Replacing the long-range repulsion in an acyclic C₁₂H₁₄ non-Kekulé diradical by a short-range lower bound

The molecule is C₁₂H₁₄, with the SMILES [CH2]C(=C)C(=C)C(=C)C([CH2])=CC=C. Its 12 carbons, numbered in that order, have one π orbital each, and the 11 bonds are 1–2–3, 4–5, 6–7, 8–9, 10–11–12, 2–4, 4–6, 6–8 and 8–10. The Hamiltonian is H = −t Σ hᵢⱼ + U Σ nᵢ↑nᵢ↓ + Σ Vᵢⱼ(nᵢ − 1)(nⱼ − 1), where hᵢⱼ = Σσ (c†ᵢσ cⱼσ + h.c.) hops along a bond. Here t = 2.4 eV and U = 11.26 eV. The geometry is idealized as flat, with bonds of 1.4 Å and 120° angles; 1–2–4–5, 2–4–6–8, 4–6–8–10, 6–8–10–11 and 8–10–11–12 are trans. The last sum has each pair of atoms once. At r Å apart, Vᵢⱼ is Ohno's form U/√(1 + (Ur/14.4)²) rounded to 0.01 eV, which at the shortest distances gives 7.59 eV at 1.40 Å, 5.25 eV at 2.425 Å and 4.68 eV at 2.80 Å.

E₀ is the lowest energy of this finite Pariser–Parr–Pople model with 12 π electrons. How much of the repulsion can a short-range model keep, while staying below it as an operator?

Bounds are rounded outwards (lower ones down, upper ones up), and the uniform repulsion W is rounded down. Errors come from the printed numbers.

Up to one-body terms the repulsion is ½Σᵢⱼ Vᵢⱼnᵢnⱼ, with Vᵢᵢ = U. Some of its rows are:
atom 1: 11.26, 7.59, 5.25, 5.25, 3.67, 4.68, 5.25, 3.28, 2.77, 2.77, 2.20, 1.92
atom 2: 7.59, 11.26, 7.59, 7.59, 5.25, 5.25, 4.68, 3.67, 3.28, 2.87, 2.31, 1.95
atom 3: 5.25, 7.59, 11.26, 5.25, 4.68, 3.67, 3.28, 2.87, 2.77, 2.31, 1.95, 1.67
atom 4: 5.25, 7.59, 5.25, 11.26, 7.59, 7.59, 5.25, 5.25, 4.68, 3.67, 2.87, 2.31
atom 5: 3.67, 5.25, 4.68, 7.59, 11.26, 5.25, 3.67, 4.68, 5.25, 3.28, 2.77, 2.20
atom 6: 4.68, 5.25, 3.67, 7.59, 5.25, 11.26, 7.59, 7.59, 5.25, 5.25, 3.67, 2.87

Put xᵢ = nᵢ − 1, so that Σxᵢ = 0; all eigenvalues below are on such neutral vectors. If V − W is positive semidefinite on them, dropping ½x·(V − W)x can only lower the energy. This is Onsager's argument, and it leaves the repulsion W and a one-body potential. The simpler model's ground state, tried in the full H, also gives an upper bound. A uniform on-site W can be as large as V's least eigenvalue, 1.711 eV, whose charge pattern is (0.09, −0.34, 0.11, 0.50, −0.16, −0.54, 0.18, 0.43, −0.14, −0.21, 0.10, −0.02). With W = 1.71 eV, the dropped term's mean in H's numerical ground state is spread over V's eigenvectors as follows.

eigenvalue v | ⟨x²⟩ along it | ½(v − 1.71)⟨x²⟩
1.711 | 0.6446 | 0.0003
2.075 | 0.6287 | 0.115
2.686 | 0.5659 | 0.276
3.270 | 0.5389 | 0.420
4.344 | 0.4654 | 0.613
4.997 | 0.2888 | 0.475
5.588 | 0.2846 | 0.552
7.192 | 0.1217 | 0.334
9.804 | 0.1833 | 0.742
12.416 | 0.0862 | 0.461
20.871 | 0.0232 | 0.222

A small semidefinite program then chooses, for each of three ranges, a W that is positive semidefinite on neutral vectors and makes that mean nearly least, and V − W ⪰ 0 is checked exactly after rounding. The longest-ranged W is not shown. The table has each entry where some W isn't 0.

atom or pair | V | W on-site | W up to one bond
1 | 11.26 | 5.06 | 3.50
2 | 11.26 | 0.49 | 4.41
3 | 11.26 | 4.79 | 5.94
4 | 11.26 | 1.40 | 4.40
5 | 11.26 | 3.34 | 4.60
6 | 11.26 | 1.70 | 3.09
7 | 11.26 | 2.95 | 4.66
8 | 11.26 | 0.41 | 3.87
9 | 11.26 | 4.56 | 4.46
10 | 11.26 | 3.00 | 3.89
11 | 11.26 | 0.81 | 4.81
12 | 11.26 | 5.59 | 7.31
1–2 | 7.59 | 0 | 1.29
2–3 | 7.59 | 0 | 1.86
2–4 | 7.59 | 0 | 1.41
4–5 | 7.59 | 0 | 1.39
4–6 | 7.59 | 0 | 1.25
6–7 | 7.59 | 0 | 0.77
6–8 | 7.59 | 0 | 0.97
8–9 | 7.59 | 0 | 1.36
8–10 | 7.59 | 0 | 1.33
10–11 | 7.59 | 0 | 0.95
11–12 | 7.59 | 0 | 2.69

Each interacting model's energy is certified by Barta's inequality in Lieb's cone of spin-reflection-positive states, in about 5.7 s. The best determinant found, which breaks spin symmetry with |n↑ − n↓| up to 0.69, gives −21.430 eV, which is 1.475 eV above the last row's upper bound. Errors are measured from that bound, as shares of this correlation energy.

W | largest eigenvalue of V − W | dropped term's mean in H's state | Σ⟨nᵢ↑nᵢ↓⟩ in the simpler model | E₀ ≥ | E₀ ≤ | lower bound's error
none (Hartree) | 20.87 | 7.486 | degenerate | −32.418 | – | 645%
uniform on-site | 19.16 | 4.210 | 2.42 | −27.959 | −21.798 | 343%
on-site | 18.27 | 2.707 | 2.17 | −26.033 | −22.367 | 212%
up to one bond | 13.42 | 1.421 | 2.07 | −24.477 | −22.720 | 107%
up to two bonds | 9.09 | 0.888 | 2.02 | −23.876 | −22.801 | 66%
all of V | 0.00 | 0.000 | 1.92 | −22.906 | −22.905 | –

Cutting V off in the fluctuations x, while keeping the one-body potential, isn't safe. Taking U alone or U and the bonds' Vᵢⱼ as W leaves least eigenvalues of −9.55 and −11.44 eV in V − W, and gives energies of about −13.218 and −25.828 eV, the first of which is above E₀.